LiBe⁶⁺ at a bond length of 1.5: finding a lower bound with a short, complete proof

An electron moves around two fixed nuclei on the z axis: A, of charge 4, at z = −0.75, and B, of charge 3, at z = 0.75. Its distances are a from A and b from B. E is the ground-state energy. In atomic units, without the constant Coulomb energy between A and B,
  H = −∇²/2 + V, with V = −4/a − 3/b.
A large variational calculation gives a computed E, which guides the searches but is not used in the proofs. The task is to prove a lower bound without a basis set, and to find an upper bound.

Use the prolate spheroidal coordinates λ = 2(a + b)/3 and μ = 2(a − b)/3, and let p = λ² − μ², so that λ ≥ 1, −1 ≤ μ ≤ 1 and V = 4μ/(3p) − 28λ/(3p). The lowest state is unique and has no nodes, so it is a function of λ and μ. With Δ = ∇²,
  |∇λ|² = 16(λ² − 1)/(9p), |∇μ|² = 16(1 − μ²)/(9p), ∇λ·∇μ = 0, Δλ = 32λ/(9p), Δμ = −32μ/(9p).

The local energy of φ = exp(−S) is
  W = Hφ/φ = V + ΔS/2 − |∇S|²/2.
For any state ψ of this form, integration by parts gives ⟨ψ|H − W|ψ⟩ = ∫|∇ψ − ψ∇φ/φ|²/2 ≥ 0, so E ≥ inf W (Barta's inequality). Here S must be finite inside the region. It may have cusps, but no kink across a surface, which would add a delta function to W. To be checked by hand, the proof must be short, so allow at most 15 terms in the numerator of W minus a constant, as one fraction in λ and μ. Limits are for ε → 0⁺. Proved bounds are rounded outwards, the window comes from the printed bounds, and its percentage is rounded up.

A beam search adds simple terms to S one at a time, within that limit, with constants sized from the variational calculation. At each step it keeps up to three forms of S, judged by their gap to the computed E and the length of the numerator, and in all it tries about 25. The steps below retrace the winning form, and show in hindsight that all but the last fall short of the final bound. Each new term is compared with others that are picked afterwards, from those that do clearly worse, or from the best few of those that are too long for the search.

Start with S = αλ + βμ, for which
  W = −8α²(λ² − 1)/(9p) − 8β²(1 − μ²)/(9p) + 4(4α − 21)λ/(9p) + 4(3 − 4β)μ/(9p).
A search over simple configurations finds a few that bound inf W from above.
  At λ = 1, μ = 1 − ε (at B), εW tends to C₁ = 8α/9 − 8β/9 − 4, which must not be negative.
  At λ = 1.2, μ = −1 (on the axis, 0.15 from A), W is W₁ = −8α²/9 + 160α/33 + 400β/99 − 940/33.
So inf W ≤ W₁ + 50C₁/11 = −8α²/9 + 80α/9 − 140/3 = −220/9 − 8(α − 5)²/9. Whatever the coefficients, that is at most −24.

Some candidates for a term γf, with all the coefficients optimized (computed):
  f | terms in the numerator | best γ | inf W
  ln(λ) | 7 | no gain (meaning under about 1% of what is left to gain)
  ln(2 − μ²) | 13 | 1.2 | −11.6
  μ² | 7 | −1.1 | −10.8
  ln(1 + λ²) | 13 | no gain
  μ²/(3 + λ) | 24 | −4.7 | −10.9
  μ⁶ | 11 | −0.41 | −13.1
  ln(λ² + μ²) | 19 | no gain
Another candidate within the limit, ln(2 − μ), does better at this step. But the winning form has f = μ², for which Δf = 32(1 − 3μ²)/(9p), so that S = αλ + βμ + γμ² and
  W = 16γ(1 − μ²)/(9p) − 8α²(λ² − 1)/(9p) + 4(4α − 21)λ/(9p) + 4(3 − 4β)μ/(9p) − 32γμ²/(9p) − 8(1 − μ²)(β + 2γμ)²/(9p).
A search over simple configurations finds a few that bound inf W from above.
  At λ = 1, μ = −0.75 (between A and B, 0.19 from A), W is W₁ = −8β²/9 + 8βγ/3 − 2γ² + 256α/63 + 64β/21 − 176γ/63 − 496/21.
  At λ = 1.4, μ = −1 (on the axis, 0.30 from A), W is W₂ = −8α²/9 + 70α/27 + 50β/27 − 100γ/27 − 15.
  At λ = 1.4, μ = 1 (on the axis, 0.30 from B), W is W₃ = −8α²/9 + 70α/27 − 50β/27 − 100γ/27 − 110/9.
So inf W ≤ 275W₁/584 + 545W₂/1168 + W₃/16 = −103α²/219 − 275β²/657 + 275βγ/219 − 275γ²/292 + 6715α/2044 + 30125β/13797 − 30125γ/9198 − 1389635/73584, which is concave. Whatever the coefficients, that is at most −10.3.

Some candidates for a term δf, with all the coefficients optimized (computed):
  f | terms in the numerator | best δ | inf W
  ln(λ) | 9 | −0.15 | −10.78
  ln(λ² + μ²) | 25 | −0.23 | −10.77
  ln(0.5 + μ²) | 15 | −1.0 | −10.19
  ln(3 + λ²) | 19 | 0.58 | −10.79
  μ/λ | 15 | −0.038 | −10.83
  μ⁶ | 13 | 0.094 | −10.53
The winning form has f = ln(0.5 + μ²), for which Δf = (32(1 − 3μ²)/(0.5 + μ²) + 64(μ⁴ − μ²)/(0.5 + μ²)²)/(9p), so that S = αλ + βμ + γμ² + δ ln(0.5 + μ²).
The optimum has α ≈ 3.11, β ≈ 0.751, γ ≈ −0.421 and δ ≈ −0.999. To leave room to round the coefficients, aim for E ≥ −10.2. No short proof of that is found, so settle for E ≥ −10.26. The best bound proved along the way is E ≥ −10.2, with S = 31λ/10 + 3μ/4 − 21μ²/50 − ln(0.5 + μ²), but its proof is not short enough to check by hand.

Round the coefficients to fractions one at a time, optimizing the rest again. Repeat with larger denominators, and keep the shortest proof found. With S = 3.125λ + 0.75μ − 0.425μ² − ln(0.5 + μ²),
  p(V + 10.26) = 513λ²/50 − 28λ/3 + 4μ/3 − 513μ²/50
  pΔS/2 = 50λ/9 − 34/45 − 4μ/3 + 34μ²/15 − 16/(9(0.5 + μ²)) + 16μ²/(3(0.5 + μ²)) + 32μ²/(9(0.5 + μ²)²) − 32μ⁴/(9(0.5 + μ²)²)
  p|∇S|²/2 = 625(λ² − 1)/72 + 8(1 − μ²)(0.75 − 0.85μ − 2μ/(0.5 + μ²))²/9
The variables separate, as p(W + 10.26) = F + G with
  F = 625/72 − 34λ/9 + 2843λ²/1800
  G = −34/45 − 1199μ²/150 − 16/(9(0.5 + μ²)) + 16μ²/(3(0.5 + μ²)) + 32μ²/(9(0.5 + μ²)²) − 32μ⁴/(9(0.5 + μ²)²) − 8(1 − μ²)(0.75 − 0.85μ − 2μ/(0.5 + μ²))²/9
Numerically, F is lowest near λ = 1.20, at 6.422, and G near μ = −0.94, at −6.381. As p > 0, it is enough to prove F ≥ 6.4 and G ≥ −6.4.
Clearing the denominators of F,
  N = 1800(F − 6.4) = 4105 − 6800λ + 2843λ²
Put λ = 1 + w, with w ≥ 0. Then
  N = 148 − 1114w + 2843w²
Rounding each coefficient down gives N ≥ 4Q, where
  Q = 37 − 280w + 710w²
    Its terms come closest to cancelling near w = 0.23, so try simple squares, including some that are small there, and choose among them by linear programming:
    = 8(2 − 9w)² + 5 + 8w + 62w²
Clearing the denominators of G,
  M = 450(1 + 2μ²)(6.4 + G) = 715 + 2910μ + 3049μ² − 1890μ³ − 4313μ⁴ − 1020μ⁵ + 578μ⁶
Put μ = 2v − 1, with 0 ≤ v ≤ 1. Then
  M = 29 − 348v + 6844v² − 51184v³ + 151312v⁴ − 143616v⁵ + 36992v⁶ = 3000v²(1 − 5v + 4v²)² + 2000v²(1 − 4v)²(1 − v) + 29(1 − 5v + 4v²)²(1 − v)² + v²(1 − v)(249 + 429v + 1000v² + 11472v³) + 29v²
In the final forms, every term is a product of squares and of factors that are nonnegative in the allowed ranges, so W ≥ −10.26 everywhere, and E ≥ −10.26.

For an upper bound, try ψ = P exp(−S), with S = αλ and P a polynomial. With the parameters optimized (computed), a constant polynomial gives −7.442. Add up to three more terms, one at a time, for as long as each closes at least 5% of the gap to the computed E and leaves the working short.
For the first of them, 10 candidates are tried. The best, and a few of those that do clearly worse, would give:
  μ²: −8.633
  λ²: −7.443
  μ³: −8.340
Keep μ².
The other nine are tried for the next term, and are listed in the same way:
  λ²: −8.633
  μ: −9.505
  λ³: −8.633
  μ⁴: −8.709
  μ³: −9.716
Keep μ³.
The other eight are tried for the next term, and are listed in the same way:
  λ²: −9.716
  μ: −9.907
  λ: −9.716
  λ³: −9.716
Keep μ.

Take S = 3λ and P = 1 + 8μ² − 7μ³ − 3μ. By the variational principle E ≤ ⟨WP² + |∇P|²/2⟩/⟨P²⟩, where ⟨X⟩ is the mean of X with weight exp(−2S). Here
  W = V + ΔS/2 − |∇S|²/2 = 4(6 − 3λ + μ − 6λ²)/(3p)
  P² = 1 − 6μ + 25μ² − 62μ³ + 106μ⁴ − 112μ⁵ + 49μ⁶
  |∇P|²/2 = 8(9 − 96μ + 373μ² − 576μ³ + 59μ⁴ + 672μ⁵ − 441μ⁶)/(9p)
The volume element is proportional to λ² − μ², with μ from −1 to 1 and λ from 1 to ∞. Every integrand is then a polynomial times exp(−kλ), and the integrals Aₙ of λⁿ exp(−kλ) obey Aₙ = A₀ + nAₙ₋₁/k.
With the exact means, ⟨P²⟩ = 9907/399 and ⟨WP² + |∇P|²/2⟩ ≈ −245.80, which proves E ≤ −9.899.

Together, −10.26 ≤ E ≤ −9.899, a window of 0.361. The continuum starts at 0, so the state is bound, and the window is at most 3.7% of its binding energy.